Certified correlations of the spin-(½, 1) XXZ chain with a field along z

Each cell n ∈ ℤ has spins aₙ and bₙ of lengths ½ and 1 (ħ = 1), and

H = Σₙ [aˣₙbˣₙ + aʸₙbʸₙ + bˣₙaˣₙ₊₁ + bʸₙaʸₙ₊₁ + 0.5 (aᶻₙbᶻₙ + bᶻₙaᶻₙ₊₁) − 1.5 (aᶻₙ + bᶻₙ)].

Bound the mean of O = (bᶻₙ)², averaged over n, in every ground state, and then other correlations.

Bounds, including those on probabilities, are rounded outwards (lower ones down, upper ones up). Widths and probabilities come from the printed bounds.

The spectrum of O runs from 0 to 1. A matrix-product state of bond dimension χ = 48 has energy at most U = −2.0393 per cell. A ground state of H is a trial state for H + tΣₙO, so if that operator's energy is at least L(t), then t⟨O⟩ ≥ L(t) − U.

For t = 0.5, that operator is the sum of the translates of

K = 0.5 (aˣ₁bˣ₁ + aʸ₁bʸ₁) + 0.5 (aˣ₂bˣ₂ + aʸ₂bʸ₂) + bˣ₁aˣ₂ + bʸ₁aʸ₂ + 0.25 aᶻ₁bᶻ₁ + 0.25 aᶻ₂bᶻ₂ + 0.5 bᶻ₁aᶻ₂ − 0.25 aᶻ₁ − 1.25 aᶻ₂ − 1.25 bᶻ₁ − 0.25 bᶻ₂ + 0.5 (bᶻ₁)².

The lowest sectors of K begin at −1.557 for total Sᶻ = 0, −1.7633 for 1 and −1.75 for 2. So ⟨O⟩ ≥ (−1.764 + 2.0393)/0.5 ≥ 0.550.

For t = −2, take

K = aˣ₁bˣ₁ + aʸ₁bʸ₁ + bˣ₁aˣ₂ + bʸ₁aʸ₂ + 0.5 aᶻ₁bᶻ₁ + 0.5 bᶻ₁aᶻ₂ − 0.75 aᶻ₁ − 0.75 aᶻ₂ − 1.5 bᶻ₁ − 2 (bᶻ₁)².

The lowest sectors of K begin at −3.580 for total Sᶻ = 0, −(17 + √185)/8 ≈ −3.8252 for 1 and −3.75 for 2. So ⟨O⟩ ≤ (−3.826 + 2.0393)/(−2) ≤ 0.894.

Averaged over translations, any state's density matrix on the consecutive sites a₁, b₁, a₂, b₂, a₃, b₃, a₄ (written a₁…a₄) has equal marginals on its first and last five spins. Minimizing the energy over all such matrices, at round values of t picked with hindsight from the optimization below, gives:

t | L(t) | ⟨O⟩
−1 | −2.880 | ≤ 0.841
−0.5 | −2.455 | ≤ 0.832
−0.2 | −2.2126 | ≤ 0.867
0.2 | −1.9130 | ≥ 0.631
0.5 | −1.712 | ≥ 0.654
1 | −1.434 | ≥ 0.605

With t optimized for each side, and shown rounded, the interval closes as follows. Each row rests on separate certificates, which are not printed. Widths are fractions of the operator's spectral range.

best cluster tried of each length, by L(0) | L(0) | best t (lower, upper) | ⟨O⟩ | width | time
a₁b₁a₂ | −2.19301 | 1.123, −1.78 | 0.408 to 0.893 | 49% | 0.05 s
a₁…b₂ | −2.100 | 0.64, −1.29 | 0.581 to 0.884 | 30% | 0.09 s
b₁…b₃ | −2.076 | 0.60, −0.628 | 0.593 to 0.859 | 27% | 0.2 s
a₁…b₃ | −2.076 | 0.578, −0.72 | 0.634 to 0.835 | 20% | 0.4 s
a₁…a₄ | −2.059 | 0.406, −0.55 | 0.658 to 0.832 | 17% | 0.9 s

Without any U, a₁…a₄ allows 0 to 1; with U = −1.895 (χ = 1), 0.462 to 0.946; with U = −2.028 (χ = 2), 0.633 to 0.849.

The same method bounds other means. The last two columns, from the density matrix that gives L(0) and from the trial state, are uncertified.

operator | spectral range | proved on a₁…a₄ | width | at L(0) | trial state
aˣₙbˣₙ + aʸₙbʸₙ | 1.414 | −0.475 to −0.314 | 11% | −0.388 | −0.385
aᶻₙbᶻₙ | 1 | −0.103 to 0.114 | 22% | 0.020 | 0.010
aᶻₙ | 1 | −0.009 to 0.230 | 24% | 0.129 | 0.114
bᶻₙ | 2 | 0.632 to 0.828 | 9.8% | 0.739 | 0.739
(bᶻₙ)² | 1 | 0.658 to 0.832 | 17% | 0.750 | 0.753
aᶻₙaᶻₙ₊₁ | 0.5 | −0.060 to 0.029 | 18% | −0.017 | −0.012
aˣₙaˣₙ₊₁ + aʸₙaʸₙ₊₁ | 1 | 0.178 to 0.272 | 9.4% | 0.231 | 0.214
bᶻₙbᶻₙ₊₁ | 2 | 0.366 to 0.672 | 15% | 0.525 | 0.529
bˣₙbˣₙ₊₁ + bʸₙbʸₙ₊₁ | 2.828 | 0.254 to 0.564 | 11% | 0.400 | 0.378

These averages over n have consequences. The spin bₙ has z component 0 with mean probability 16.8 to 34.2%. The signs of ⟨aᶻₙbᶻₙ⟩, ⟨aᶻₙ⟩ and ⟨aᶻₙaᶻₙ₊₁⟩ stay open.